Rydberg blockade on a king's graph with vacancies (19 atoms), at detuning Δ = 0.5

19 atoms sit on a square grid of spacing 1 (dots are empty):
  1  2  .  .  .  3
  4  5  6  7  8  9
 10 11 12  . 13 14
 15 16 17  . 18 19
A radius of 1.6 blockades 43 pairs. No such pair may be doubly excited. In units of half the Rabi frequency, H = −Σ σˣᵢ − Δk on the allowed configurations, where k counts excited atoms and Δ = 0.5. Bound the lowest energy E₀.

Bounds, including those on Hψ/ψ, ⟨k⟩ and the cliques' levels, are rounded outwards (lower ones down, upper ones up). Widths come from the printed bounds.

Keeping the blockade only inside the cliques {1,2,4,5}, {3,8,9}, {6,7,12}, {10,11,15,16}, {13,14,18,19}, {17} enlarges the space, which can only lower the energy. Each clique is then a superatom whose drive grows as √size, with lowest level −(0.5 + √(0.25 + 4×4))/2 > −2.266, −(0.5 + √(0.25 + 4×3))/2 = −2 and −(0.5 + √(0.25 + 4×1))/2 > −1.281, so E₀ ≥ −3×2.266 − 2×2 − 1.281 = −12.079.

Off-diagonal elements are ≤ 0, so E₀ ≥ min Hψ/ψ for any ψ > 0 (Barta). The N(k) configurations with k excitations leave at most F(k) atoms free to be excited. Take ψ = 0.66ᵏ. Then Hψ/ψ (last column) is lowest for an excited set that leaves the most free:
k | N | such a set | its free atoms | F | −k/0.66 − 0.5k − 0.66F ≥
0 | 1 | {} | {1…19} | 19 | −12.54
1 | 19 | {3} | {1,2,4,5,6,7,10…19} | 16 | −12.58
2 | 128 | {15,17} | {1…9,13,14,18,19} | 13 | −12.62
3 | 379 | {3,15,17} | {1,2,4,5,6,7,13,14,18,19} | 10 | −12.65
4 | 516 | {1,6,10,17} | {3,8,9,13,14,18,19} | 7 | −12.69
5 | 301 | {1,3,6,10,17} | {13,14,18,19} | 4 | −12.72
6 | 54 | {1,3,6,10,13,17} | {} | 0 | −12.1
So this ψ gives E₀ ≥ −12.72. From above, ψ = 0.65ᵏ weights the rows by N×0.4225ᵏ ≈ 1, 8.03, 22.8, 28.6, 16.4, 4.05, 0.307. The unrounded weights give ⟨k⟩ ≥ 2.797, so E₀ ≤ −(0.5 + 2/0.65)⟨k⟩ ≤ −10.00.

Now let ψ be any function of k. Barta gives E₀ ≥ −12.64 if every ratio r(k) = ψ(k+1)/ψ(k) has F(k)r(k) ≤ 12.64 − 0.5k − k/r(k−1). Rounding each down:
  r(0) = 12.64/19 → 0.665
  r(1) = (12.64 − 0.5 − 1/0.665)/16 → 0.664
  r(2) = (12.64 − 1 − 2/0.664)/13 → 0.663
  r(3) = (12.64 − 1.5 − 3/0.663)/10 → 0.661
  r(4) = (12.64 − 2 − 4/0.661)/7 → 0.655
  r(5) = (12.64 − 2.5 − 5/0.655)/4 → 0.626
and finally 12.64 − 3 − 6/0.626 ≈ 0.055 ≥ 0. This is a tridiagonal eigenproblem with squared off-diagonals (k+1)F(k) = 19, 32, 39, 40, 35, 24. Rayleigh's upper bound replaces F(k) by its mean (k+1)N(k+1)/N(k), giving 19, 2²×128/19 ≈ 26.9, 3²×379/128 ≈ 26.6, 4²×516/379 ≈ 21.8, 5²×301/516 ≈ 14.6, 6²×54/301 ≈ 6.46.

Barta's and Rayleigh's bounds, each optimized separately, with parameters counted after symmetry and widths relative to the 7.4934 that driving provably gains below −3:
  ψ(k), from the two tridiagonal eigenvalues (6 parameters): [−12.6327, −10.0468], 35%
  a factor per excited atom (18 parameters): [−11.6372, −10.4519], 16%
  × a function of k (23 parameters): [−11.3895, −10.4582], 12%
  × a factor per free atom (36 parameters, 0.3 s): [−10.6767, −10.4908], 2.5%
  × pair factors at distance 2 in the blockade graph (69 parameters, 0.9 s): [−10.6118, −10.4917], 1.6%
  eigenvector (all 1398 configurations): [−10.4935, −10.4934]

Eigenvectors also give E₀ ≥ −9.7479 at Δ = 0.25 and −11.3137 at 0.75. By concavity in Δ, the ground state's ⟨k⟩ lies between 4(10.4934 − 9.7479) = 2.982 and 4(11.3137 − 10.4934) = 3.2812.